The hyperfine ground state of a donor with 41 nuclei

A spin 1/2, S₁, has H = Σ A S₁·I (model values, MHz) with 1 × ²⁰⁹Bi (I = 9/2, A = 50), 4 × ²⁹Si (I = 1/2, A = 24), 12 × ²⁹Si (I = 1/2, A = 20), 12 × ²⁹Si (I = 1/2, A = 12) and 12 × ²⁹Si (I = 1/2, A = 10). Bound the lowest energy E₀.

Bounds are rounded outwards (lower ones down, upper ones up), term by term in the sums for δ. Errors come from the printed bounds.

E₀ is at least the sum of the minima of H's parts, and for spins a ≤ b a dot product lies between −a(b+1) and ab. Nucleus by nucleus, E₀ ≥ −50×(1/2)×(9/2 + 1) − 4×24×(1/2)×(1/2 + 1) − 12×20×(1/2)×(1/2 + 1) − 12×12×(1/2)×(1/2 + 1) − 12×10×(1/2)×(1/2 + 1) = −587.5.

Call the groups' total spins S₂ to S₆. A star of bonds has no sign problem, so by Perron–Frobenius the ground state has each at its largest size, K = 9/2 for S₂, 4×1/2 = 2 for S₃, 12×1/2 = 6 for S₄, 12×1/2 = 6 for S₅ and 12×1/2 = 6 for S₆. Lieb–Mattis gives its total spin, S = |9/2 + 2 + 6 + 6 + 6 − 1/2| = 24. The collinear state gives E₀ ≤ −(1/2)×(50×9/2 + 24×2 + 20×6 + 12×6 + 10×6) = −262.5, and group by group E₀ ≥ −50×(1/2)×(9/2 + 1) − 24×(1/2)×(2 + 1) − 20×(1/2)×(6 + 1) − 12×(1/2)×(6 + 1) − 10×(1/2)×(6 + 1) = −320.5.

Slice the couplings into nested layers, each with one coupling to a sum of spins S(…):
  26 S₁·S₂ ≥ −26×(1/2)×(9/2 + 1) = −71.5
  4 S₁·S(2,3) ≥ −4×(1/2)×(13/2 + 1) = −15
  8 S₁·S(2,3,4) ≥ −8×(1/2)×(25/2 + 1) = −54
  2 S₁·S(2,3,4,5) ≥ −2×(1/2)×(37/2 + 1) = −19.5
  10 S₁·S(2…6) ≥ −10×(1/2)×(49/2 + 1) = −127.5
So E₀ ≥ −287.5.

For spin 1/2 and A > 0 the ground state has every group up and the central spin down, mixed with single flip-flops. Its energy is −ΣAK/2 − δ, where the secular equation reads δ = Σ A²K/(2ΣAK + 2δ − A). Here 2ΣAK = 1050 and A²K = 50²×9/2 = 11250, 24²×2 = 1152, 20²×6 = 2400, 12²×6 = 864, 10²×6 = 600. The right side falls with δ, so upper and lower bounds alternate, starting from half the largest A:
  δ ≤ 25 gives δ ≥ 11250/1050 + 1152/1076 + 2400/1080 + 864/1088 + 600/1090 ≥ 10.71 + 1.07 + 2.22 + 0.79 + 0.55 = 15.34
  δ ≥ 15.34 gives δ ≤ 11250/1030.68 + 1152/1056.68 + 2400/1060.68 + 864/1068.68 + 600/1070.68 ≤ 10.92 + 1.1 + 2.27 + 0.81 + 0.57 = 15.67
  δ ≤ 15.67 gives δ ≥ 11250/1031.34 + 1152/1057.34 + 2400/1061.34 + 864/1069.34 + 600/1071.34 ≥ 10.908 + 1.089 + 2.261 + 0.807 + 0.56 = 15.625
  δ ≥ 15.625 gives δ ≤ 11250/1031.25 + 1152/1057.25 + 2400/1061.25 + 864/1069.25 + 600/1071.25 ≤ 10.91 + 1.09 + 2.262 + 0.809 + 0.561 = 15.632
So E₀ ≥ −(1050/4 + 15.632) = −278.132, and E₀ ≤ −278.125.

From above, couple spins of sizes a and b to c (a ⊗ b → c), step by step. In a coupled state Sᵢ acts as gᵢS(X) (projection theorem), with g = 1 at first. Joining X to Y adds the energy G times the product S(X)·S(Y), where G = Σ A gᵢgⱼ over the bonds between them:
  Align S(2,3,4,5) to 37/2: g = 4/37 for spin 2, 9/37 for spin 9/2 and 12/37 for spin 6.
  S₁ with S(2,3,4,5), 1/2 ⊗ 37/2 → 18: product (342 − 0.75 − 360.75)/2 = −9.75, G = 50×(9/37) + 24×(4/37) + 20×(12/37) + 12×(12/37) = 930/37, energy −18135/74; g scales by (0.75 − 9.75)/342 = −1/38 and 39/38.
  S(1…5) with S₆, 18 ⊗ 6 → 24: product (600 − 342 − 42)/2 = 108, G = 10×(−1/38) = −5/19, energy −540/19.
So E₀ ≤ −18135/74 − 540/19 < −273.48, with S = 24.

Diagonalizing 6 states certifies −278.1283 ≤ E₀ ≤ −278.1282 MHz. Measured from the upper end, and relative to the 15.6282 that it gains below the collinear state, the errors are 1980% for nuclei, 271% for groups, 60% for layers, 0.024% for δ's lower bound on E₀ and 30% for the coupled state. At total Sᶻ = 24, ⟨Sᶻ⟩ ≈ −0.471 for S₁, 4.479 for S₂, 1.998 for S₃, 5.996 for S₄, 5.999 for S₅ and 5.999 for S₆.